Is the ground state in a magnetic field rotationally symmetric?

(a) A particle in the plane has H = −∇² − BL + B²r²/4 + v, with L its angular momentum, B = 2 and v = r²/4 + 1/(2r⁴). Let E(m) be its lowest energy with L = m. Without a field the ground state has m = 0. Prove or refute that it still has.
(b) As in (a), with v = r²/2 + 1/(2r⁴).
(c) As in (a), with v = 2r² + 1/(2r⁴).

Bounds are rounded outwards (lower ones down, upper ones up). Differences and percentages come from the rounded numbers as printed.

(a) For ψ = rᵐe^(imθ)f(r) with m ≥ 0, f is a radial function in 2m + 2 dimensions with V = v + B²r²/4 − mB, and E(−m) = E(m) + 2mB.

For m = 2, V = 5r²/4 − 4 + 1/(2r⁴). Take f = φ = e^(−r²/2), so that f′/φ = −r. Averaging over the normalized φ², ⟨rⁿ⁺²⟩/⟨rⁿ⟩ = (n + 6)/2, so ⟨1/r⁴⟩ = 1/2 and ⟨r²⟩ = 3. Then
  kinetic = ⟨r²⟩ = 3
  potential = ⟨5r²/4 − 4 + 1/(2r⁴)⟩ = 15/4 − 4 + 1/4 = 0
and E(2) ≤ 3.

For m = 0, V = 5r²/4 + 1/(2r⁴). For real W(r), integrating ‖ψ′ + Wψ‖² by parts gives H = A†A + U, with A = d/dr + W and U = V + div W − W², where div W = W′ + W/r (it is enough to treat ψ that vanish near r = 0). As A†A ≥ 0, E(0) ≥ inf U, and a number lies under U if the difference can be written with no negative term. With W = b + a/r, U = 5r²/4 − b² + (b − 2ab)/r − a²/r² + 1/(2r⁴), and inf U is largest near a = −2.90 and b = 2.70. For W = 13/5 − 14/(5r),
  div W = 13/(5r) and W² = 169/25 − 364/(25r) + 196/(25r²)
  U = 5r²/4 − 169/25 + 429/(25r) − 196/(25r²) + 1/(2r⁴)
  r⁴(U − 101/25) = 5r⁶/4 − 54r⁴/5 + 429r³/25 − 196r²/25 + 1/2 = (r − 1/2)²[r(r − 7/5)²(5r/4 + 19/4) + (79/80)(r − 93/79)² + 4607/53325] + (6727/43200)(r − 29/31)² ≥ 0
so E(0) ≥ 101/25 = 4.04.

So the claim is false. Uncertified, the levels for m = 0 to 4 are 4.484, 3.215, 2.949, 3.043 and 3.232. The proved E(0) − E(2) ≥ 4.04 − 3 = 1.04 is 68% of the numerical difference.

(b) For m = 2, V = 3r²/2 − 4 + 1/(2r⁴). Take f = φ = r e^(−3r²/4), so that f′/φ = 1/r − 3r/2. Averaging over the normalized φ², ⟨rⁿ⁺²⟩/⟨rⁿ⟩ = (n + 8)/3, so ⟨1/r⁴⟩ = 3/8, ⟨1/r²⟩ = 1/2 and ⟨r²⟩ = 8/3. Then
  kinetic = ⟨9r²/4 − 3 + 1/r²⟩ = 6 − 3 + 1/2 = 7/2
  potential = ⟨3r²/2 − 4 + 1/(2r⁴)⟩ = 4 − 4 + 3/16 = 3/16
and E(2) ≤ 7/2 + 3/16 = 59/16 < 3.69.

For m = 0, V = 3r²/2 + 1/(2r⁴). With W = b + a/r, U = 3r²/2 − b² + (b − 2ab)/r − a²/r² + 1/(2r⁴), and inf U is largest near a = −2.98 and b = 2.87. For W = 8/3 − 8/(3r),
  div W = 8/(3r) and W² = 64/9 − 128/(9r) + 64/(9r²)
  U = 3r²/2 − 64/9 + 152/(9r) − 64/(9r²) + 1/(2r⁴)
  r⁴(U − 13/3) = 3r⁶/2 − 103r⁴/9 + 152r³/9 − 64r²/9 + 1/2 = (r − 4/3)²[(r − 1/2)²(3r²/2 + 2803r/512 + 9/8) + 115r²/256 + 365r/2048] + 13r⁵/512 + 61r⁴/4608 ≥ 0
so E(0) ≥ 13/3 > 4.33.

So the claim is false. Uncertified, the levels for m = 0 to 4 are 4.971, 3.756, 3.633, 3.916 and 4.309. The proved E(0) − E(2) ≥ 4.33 − 3.69 = 0.64 is 48% of the numerical difference.

(c) For m = 1, V = 3r² − 2 + 1/(2r⁴). Take f = φ = r^(7/2) e^(−9r/2), so that f′/φ = 7/(2r) − 9/2. Averaging over the normalized φ², ⟨rⁿ⁺¹⟩/⟨rⁿ⟩ = (n + 11)/9, so ⟨1/r⁴⟩ = 729/560, ⟨1/r²⟩ = 9/10, ⟨1/r⟩ = 9/10 and ⟨r²⟩ = 44/27. Then
  kinetic = ⟨81/4 − 63/(2r) + 49/(4r²)⟩ = 81/4 − 567/20 + 441/40 = 117/40
  potential = ⟨3r² − 2 + 1/(2r⁴)⟩ = 44/9 − 2 + 729/1120 = 35681/10080
and E(1) ≤ 117/40 + 35681/10080 = 13033/2016 < 6.47.

For m = 0, V = 3r² + 1/(2r⁴). With W = b + a/r, U = 3r² − b² + (b − 2ab)/r − a²/r² + 1/(2r⁴), and inf U is largest near a = −3.30 and b = 3.59. For W = 7/2 − 19/(6r),
  div W = 7/(2r) and W² = 49/4 − 133/(6r) + 361/(36r²)
  U = 3r² − 49/4 + 77/(3r) − 361/(36r²) + 1/(2r⁴)
  r⁴(U − 20/3) = 3r⁶ − 227r⁴/12 + 77r³/3 − 361r²/36 + 1/2 = (r − 7/6)²[r(r − 1/2)²(3r + 10) + (31/12)(r − 23/62)² + 863/72912] + 53r²/1323 + 191r/3024 ≥ 0
so E(0) ≥ 20/3 > 6.66.

So the claim is false. Uncertified, the levels for m = 0 to 3 are 7.372, 6.399, 6.928 and 8.087. The proved E(0) − E(1) ≥ 6.66 − 6.47 = 0.19 is 20% of the numerical difference.